A two-dimensional donor with Rashba and Dresselhaus couplings, in an in-plane Zeeman field

In effective atomic units, H = ½p² + 1.25σ_xp_y − 1.75σ_yp_x − σ_x − 1/r, with Pauli matrices σ. The Rashba and Dresselhaus constants are 1.5 and −0.25, with x along [110]. Enclose E, the lowest level with even parity under x → −x combined with σ_x, in the 2D continuum.

Bounds, including intermediate ones, are rounded outwards (lower ones down, upper ones up). Gaps and percentages come from the printed numbers.

Without the attraction, H₀ has the lowest band ½p² − √((1.25p_y − 1)² + (1.75p_x)²). At its minimum the spin makes an angle with the field whose cosine is 2/3, and the energy is E₀ = −1.75²/2 − 1²/3 = −179/96. Below, a label (m, spin) stands for its normalized projection on the mirror sector, so that m = 0 with ↑ has the spinor (|↑⟩ + |↓⟩)/√2.

Absorbing the coupling into a matrix gauge field costs at most (1.5625 + 3.0625)/2, so the diamagnetic inequality gives E ≥ −2 − 2.3125 − 1 = −5.3125. Giving 0.265p² to the attraction puts its lowest level in this sector, n = 1/2, at −2/0.53. Then the band of H₀ − 0.265p² starts at −1.75²/0.94 − 0.47·1²/3 ≥ −3.415. Together, E ≥ −7.189. From above, the trial function e^(−λr) with n, m, spin = 1/2, 0, ↑ has ⟨H⟩ = 0.5λ² − 2λ − 1, and λ = 2 gives E ≤ −3.

To prove E ≥ ε, show that H − ε has no negative eigenvalue. For a share t of the kinetic energy, write H − ε = [t(p² + λ²)/2 − 1/r] + W. The bracket is diagonal in the Sturmians, which are Coulomb functions with the common exponent λ and ⟨1/r⟩ = 1. Its entries are tλn − 1, with n = radial nodes + |m| + ½, so only the first few are negative. If W ≥ 0, then W ≥ WP(PWP)⁻¹PW for any projector P (Aronszajn), and with P on a few Sturmians that leaves a finite matrix. For one function φ, with w = ⟨s, Wφ⟩ on each Sturmian s, the determinant changes sign, so that one negative eigenvalue is lifted, if ⟨φ, Wφ⟩ + Σw²/(tλn − 1) < 0. Sturmians left out of a table have w = 0.

Take t = 0.46, λ = 3 and ε = −5.18. Then the band of H₀ − 0.23p² starts at −1.75²/1.08 − 0.54·1²/3 ≥ −3.01565. That is at least ε + tλ²/2 = −3.11, so W ≥ 0. For the single Sturmian φ with n, m, spin = 1/2, 0, ↑,
  Wφ = [0.81/r + 0.68 + 1.25σ_xp_y − 1.75σ_yp_x − σ_x]φ.
The table has each operator's element between s and φ at λ = 1. By scaling, w is their sum with the weights 0.68/3 ≈ 0.226667, 1.25, −1.75 and −1/3 ≈ −0.333333, plus 0.81 for s = φ.
s (n, m, spin) | overlap | σ_xp_y | σ_yp_x | σ_x | w | tλn − 1 | w²/(tλn − 1)
1/2, 0, ↑ | 1/2 | 0 | 0 | 1/2 | 0.75667 | −0.31 | −1.8469
3/2, 0, ↑ | −1/2 | 0 | 0 | −1/2 | 0.053333 | 1.07 | 0.00266
3/2, 1, ↑ | 0 | √2/4 | √2/4 | 0 | −0.17678 | 1.07 | 0.029207
3/2, 1, ↓ | 0 | √2/4 | −√2/4 | 0 | 1.0607 | 1.07 | 1.0515
The last column and ⟨φ, Wφ⟩ = 0.75667 add up to −0.0069 < 0. That lifts the bracket's only negative entry, so E ≥ −5.18.

A mixture φ = Σ c·s does better, at t = 0.4, λ = 3 and ε = −4.66. Then the band of H₀ − 0.2p² starts at −1.75²/1.2 − 0.6·1²/3 ≥ −2.75209. That covers ε + tλ²/2 = −2.86. With ⟨X⟩ for ⟨s, Xφ⟩ at λ = 3,
  w = ⟨s, Wφ⟩ = 1.8·n·c + 0.16⟨1⟩ + 1.25⟨σ_xp_y⟩ − 1.75⟨σ_yp_x⟩ − ⟨σ_x⟩.
s (n, m, spin) | c | ⟨1⟩ | ⟨σ_xp_y⟩ | ⟨σ_yp_x⟩ | ⟨σ_x⟩ | w | tλn − 1 | w²/(tλn − 1)
1/2, 0, ↑ | 20 | 3.5000 | −2.1213 | 2.1213 | 3.5000 | 8.6961 | −0.4 | −189.06
3/2, 0, ↑ | −1 | −3.5000 | 0 | 0 | −3.5000 | 0.24000 | 0.8 | 0.0720
3/2, 1, ↑ | 0 | 0 | 7.42462 | 7.42462 | −3.00000 | −0.71231 | 0.8 | 0.634
3/2, 1, ↓ | −6 | −3.0000 | 7.4246 | −7.4246 | 0 | 5.5938 | 0.8 | 39.113
5/2, 0, ↑ | −1 | −0.50000 | 2.1213 | −2.1213 | −0.50000 | 2.2839 | 2 | 2.6081
5/2, 1, ↑ | 0 | 0 | −0.61237 | −0.61237 | 1.7321 | −1.4259 | 2 | 1.02
5/2, 1, ↓ | 0 | 1.7321 | −0.61237 | 0.61237 | 0 | −1.5600 | 2 | 1.22
5/2, 2, ↑ | 0 | 0 | −5.1962 | −5.1962 | 0 | 2.5981 | 2 | 3.3751
7/2, 0, ↑ | 0 | 0.50000 | 0 | 0 | 0.50000 | −0.42000 | 3.2 | 0.0551
7/2, 1, ↑ | 0 | 0 | −0.86603 | −0.86603 | 0 | 0.43302 | 3.2 | 0.0586
7/2, 1, ↓ | 0 | 0 | −0.86603 | 0.86603 | 0 | −2.5981 | 3.2 | 2.1094
Here Σ cw = 137.8 and the last column sums to −138.8. Their total is negative, so E ≥ −4.66.

Now P takes all Sturmians with n ≤ N. The upper bound is Rayleigh–Ritz's in the same shells, with its own λ, and both are checked in interval arithmetic.
N | functions | λ | t | lower | upper | gap/binding | seconds, given λ
1/2 | 1 | 3 | 0.46 | −5.17 | −3.0 | 0.79 | 0.009
3/2 | 4 | 3 | 0.41 | −4.673 | −4.49 | 0.067 | 0.01
5/2 | 9 | 3 | 0.407 | −4.6140 | −4.585 | 0.011 | 0.01
9/2 | 25 | 3 | 0.406 | −4.60501 | −4.60466 | 1.3e-4 | 0.01
13/2 | 49 | 3 | 0.406 | −4.6048972 | −4.6048932 | 1.5e-6 | 0.02
19/2 | 100 | 3 | 0.4 | −4.6048959334 | −4.6048959291 | 1.6e-9 | 0.02
The binding energy obeys 2.7403125957 ≤ E₀ − E ≤ 2.7403126001, and relative gaps use its lower end. The earlier lower bounds fall short of the best upper one by 26% (diamagnetic inequality), 94% (shared kinetic energy), 21% (one-function projection) and 2.0% (mixture).

Perturbation theory from −2 adds −1 at first order, and −2.3125 (|m| = 1) at second order. Its total, −5.313, is below the best lower bound by 26% of the binding energy.

Keeping only the lowest angular momenta, at N = 9/2 and the same λ, with t searched afresh:
max abs(m) | its weight in ψ at N = 19/2 (uncertified) | lower | upper
0 | 0.7680 | −5.09 | −2.9
1 | 0.2271 | −4.624 | −4.584
2 | 0.0039 | −4.6066 | −4.5993
3 | 0.0010 | −4.60505 | −4.60459

The best Ritz function's moments (uncertified), with the first trial's in brackets, are ⟨1/r⟩ ≈ 4.57 (4.00), ⟨r⟩ ≈ 0.417 (0.500), ⟨σ_xp_y⟩ ≈ −0.902 (0), ⟨σ_yp_x⟩ ≈ 1.13 (0) and ⟨σ_x⟩ ≈ 0.762 (1.00).

Other levels, bounded the same way:
sector | level | lower | upper | level − E ≥ | ≤
odd mirror parity | 1 | −3.5479 | −3.5478 | 1.0569 | 1.0571

Varying the Zeeman field:
Zeeman field | E₀ | binding at least | at most
0 | −49/32 | 2.3969 | 2.3970
0.5 | −155/96 | 2.6276 | 2.6277
1 | −179/96 | 2.7403 | 2.7404
2 | −89/32 | 2.6376 | 2.6379
4 | −4.78125 | 2.4381 | 2.4384
So the binding energy isn't monotonic in it.